Four-photon Rabi model with a Kerr term: lowest level of a sector

A doublet (σz = ±1, σ₊ = σ₋† = |↑⟩⟨↓|) couples to an untruncated oscillator a. In units of a's quantum,
H = a†a + 0.1σz + 0.1a†²a² + 0.03(a⁴ + a†⁴)(σ₊ + σ₋).
Enclose the lowest energy E among the states that H connects to |1,↓⟩ (one quantum).

Bounds are rounded outwards (lower ones down, upper ones up). Gaps, misses and percentage errors come from the printed numbers.

a⁴σ₊ annihilates |1,↓⟩, and a†⁴σ₊ and a†⁴σ₋ alternately generate |1,↓⟩, |5,↑⟩, |9,↓⟩, |13,↑⟩, |17,↓⟩, …. In this chain d(n) = ⟨n|H|n⟩ and β(n) = ⟨n−1|H|n⟩², counting sites from 0.
|8j+1,↓⟩: d(2j) = (8j+1) − 0.1 + 0.1(8j+1)(8j) = 6.4j² + 8.8j + 0.9, β(2j) = 0.0009(8j+1)(8j)(8j−1)(8j−2).
|8j+5,↑⟩: d(2j+1) = (8j+5) + 0.1 + 0.1(8j+5)(8j+4) = 6.4j² + 15.2j + 7.1, β(2j+1) = 0.0009(8j+5)(8j+4)(8j+3)(8j+2).
Thus d = 0.9, 7.1, 16.1, 28.7, 44.1, 63.1, 84.9, 110.3, … and β = 0, 0.108, 2.7216, 15.444, 51.408, 129.276, 273.24, 513.0216, ….

For any weight q > 0, a link can lower the energy by at most qψ(n)² + (β/q)ψ(n−1)², by a completed square. So H ≥ diag R, with R(n) = d(n) − q(n) − β(n+1)/q(n+1) and q(0) = 0. The weights q(2j) = 0.09(8j+1)(8j) and q(2j+1) = 0.09(8j+5)(8j+4) give
R(2j) = 6.4j² + 8.8j + 0.9 − 0.09(8j+1)(8j) − 0.01(8j+3)(8j+2) = 7.68j + 0.84,
R(2j+1) = 6.4j² + 15.2j + 7.1 − 0.09(8j+5)(8j+4) − 0.01(8j+7)(8j+6) = 7.68j + 4.88.
So R = 0.84, 4.88, 8.52, 12.56, 16.2, … and E ≥ R(0) = 0.84.

Now keep sites 0 to 3 exact. Beyond site 3, R(n) ≥ R(4) = 16.2 ≥ x = 0.8819, so there the pivots of H − x, eliminated inwards by p(n) = d(n) − x − β(n+1)/p(n+1), are at least q(n). From q(4) = 24.48, rounding down:
p(3): 27.8181 − 51.408/24.48 → 25.7181
p(2): 15.2181 − 15.444/25.7181 → 14.6175
p(1): 6.2181 − 2.7216/14.6175 → 6.0319
p(0): 0.0181 − 0.108/6.0319 → 0.0001
All are positive, so E ≥ 0.8819. The state ψ = (200, −11, 1) has Σψ² = 40122 and Σdψ² = 36000 + 859.1 + 16.1 = 36875.2, and the links subtract 2(2200√0.108 + 11√2.7216) ≥ 1482.2, so ⟨H⟩ ≤ (36875.2 − 1482.2)/40122 ≤ 0.8822.

The coupling lowers the level by S = d(0) − E ≈ 0.0179. Each row is a separate certificate, whose pivots keep more digits than the worked ones.
last site kept | lower (pivots) | upper (chain cut there) | gap/S | time
1 | 0.8813 | 0.8827 | 0.078 | 7 ms
2 | 0.882075 | 0.882117 | 0.0023 | 6 ms
3 | 0.8820946 | 0.8820964 | 1.0e-4 | 6 ms
4 | 0.882095337 | 0.882095422 | 4.7e-6 | 7 ms

The bound 0.84 misses by 235% of S, of which 29% is ⟨R⟩ − R(0) and 71% the dropped squares. Uncertified, ⟨a†a⟩ ≈ 1.01 and ⟨σz⟩ ≈ −0.994.

Second-order perturbation theory about site 0 gives 0.9 − 0.108/6.2 ≈ 0.8825806, which is too high by 2.7% of S. Fourth order adds (0.108/6.2²)(0.108/6.2 − 2.7216/15.2) ≈ −0.0004541, and the sum, 0.8821265, is too high by 0.17% of S. Without the odd links (rotating-wave approximation) the lowest level is the unpaired |1,↓⟩, at 0.9, which is too high by 100% of S.

With the couplings scaled by λ, new round weights, and the miss and S taken from each row's upper bound:
λ | bound from the least R | E | its miss/S
0.25 | 0.89625 | [0.89890, 0.89891] | 244%
0.5 | 0.88500 | [0.89561, 0.89562] | 242%
1.5 | 0.7056 | [0.8580, 0.8581] | 364%